A two-dimensional donor in a magnetic field: moment bounds

In effective atomic units H = ½(p + A)² − 1/r in the continuum plane, with A_φ = 5r and no spin. Enclose E, the lowest level that goes as e^(imφ) with m = −2.

Bounds are rounded outwards (lower ones down, upper ones up). Gaps and percentages come from the printed numbers.

The radial potential is 2/r² − 1/r − 10 + 12.5r². Without the charge, the lowest radial function is g = r² exp(−2.5r²), at 5. Write E = 5 − b. Then b > 0, and dropping the r² term gives b ≤ 15.08.

The true radial function ψ is positive, so μⱼ = ∫rʲgψ dr are moments of a positive measure. Testing the equation against rʲg gives (b + 5j)μⱼ₊₁ = μⱼ + ½j(j + 4)μⱼ₋₁. From μ₀ = 1,
  μ₁ = 1/b
  μ₂ = (μ₁ + (5/2)μ₀)/(b + 5) = (2 + 5b)/[2b(5 + b)]
  μ₃ = (μ₂ + 6μ₁)/(b + 10) = (62 + 17b)/[2b(5 + b)(10 + b)]
  μ₄ = (μ₃ + (21/2)μ₂)/(b + 15) = (544 + 1126b + 105b²)/[4b(5 + b)(10 + b)(15 + b)]
  μ₅ = (μ₄ + 16μ₃)/(b + 20) = (30304 + 11270b + 649b²)/[4b(5 + b)(10 + b)(15 + b)(20 + b)]
  μ₆ = (μ₅ + (45/2)μ₄)/(b + 25) = (550208 + 1060420b + 146468b² + 4725b³)/[8b(5 + b)(10 + b)(15 + b)(20 + b)(25 + b)]

So every Hankel determinant of the moments is positive. Each is cleared of positive factors here, and solved within the interval left so far.
  μ₀μ₂ − μ₁²: −2 + b² > 0, so b ≥ 1.4142.
  μ₁μ₃ − μ₂²: 580 + 90b − 236b² − 25b³ > 0, so b ≤ 1.6202.
  3×3, from μ₀ to μ₄: 44000 − 73000b − 80900b² + 22800b³ + 26430b⁴ + 4371b⁵ + 200b⁶ > 0, so b ≥ 1.5041.
  3×3, from μ₁ to μ₅: 300148000 + 195476000b − 78420600b² − 76928200b³ − 23226540b⁴ − 3210438b⁵ − 202895b⁶ − 4700b⁷ > 0, so b ≤ 1.5133.
  4×4, from μ₀ to μ₆: 15753556000000 + 19895856000000b − 6164877400000b² − 16809283000000b³ − 4675236460000b⁴ + 2471977296000b⁵ + 1759869403000b⁶ + 457746680600b⁷ + 65041958800b⁸ + 5481916740b⁹ + 272915727b¹⁰ + 7398900b¹¹ + 84000b¹² > 0, so b ≥ 1.5088.

To illustrate, take b a little off the final result. At b = 1.49, μ₁ to μ₄ are 0.671141, 0.488620, 0.392991 and 0.334960, and the matrix from μ₀ has pivots 1.00, 0.0382 and −0.015. At b = 1.52, μ₁ to μ₅ are 0.657895, 0.484340, 0.384697, 0.331130 and 0.301407, and the matrix from μ₁ has pivots 0.658, 0.0281 and −0.0052. So both are excluded.

Exact root isolation continues this, with abs(b) taken at the last upper bound:
last moment | degree in b | b ≥ | b ≤ | gap/abs(b) | seconds
μ₂ | 2 | 1 | 16 | 9.9 | <0.001
μ₃ | 3 | 1.41 | 1.63 | 0.15 | <0.001
μ₄ | 6 | 1.50 | 1.63 | 0.086 | 0.002
μ₅ | 7 | 1.5041 | 1.5133 | 0.0061 | 0.003
μ₆ | 12 | 1.5088 | 1.5133 | 0.0030 | 0.005
μ₇ | 14 | 1.50886 | 1.50936 | 3.3e-4 | 0.008
μ₈ | 20 | 1.50913 | 1.50936 | 1.5e-4 | 0.01
μ₉ | 22 | 1.509139 | 1.509170 | 2.1e-5 | 0.02
μ₁₀ | 30 | 1.509156 | 1.509170 | 9.3e-6 | 0.04
μ₁₁ | 33 | 1.5091568 | 1.5091588 | 1.3e-6 | 0.05
μ₁₂ | 42 | 1.50915799 | 1.50915874 | 5.0e-7 | 0.1
So 3.49084126 ≤ E ≤ 3.49084201. First-order theory gives b ≈ √5·Γ(5/2)/Γ(3) ≈ 1.4862, which understates the binding by 1.5%.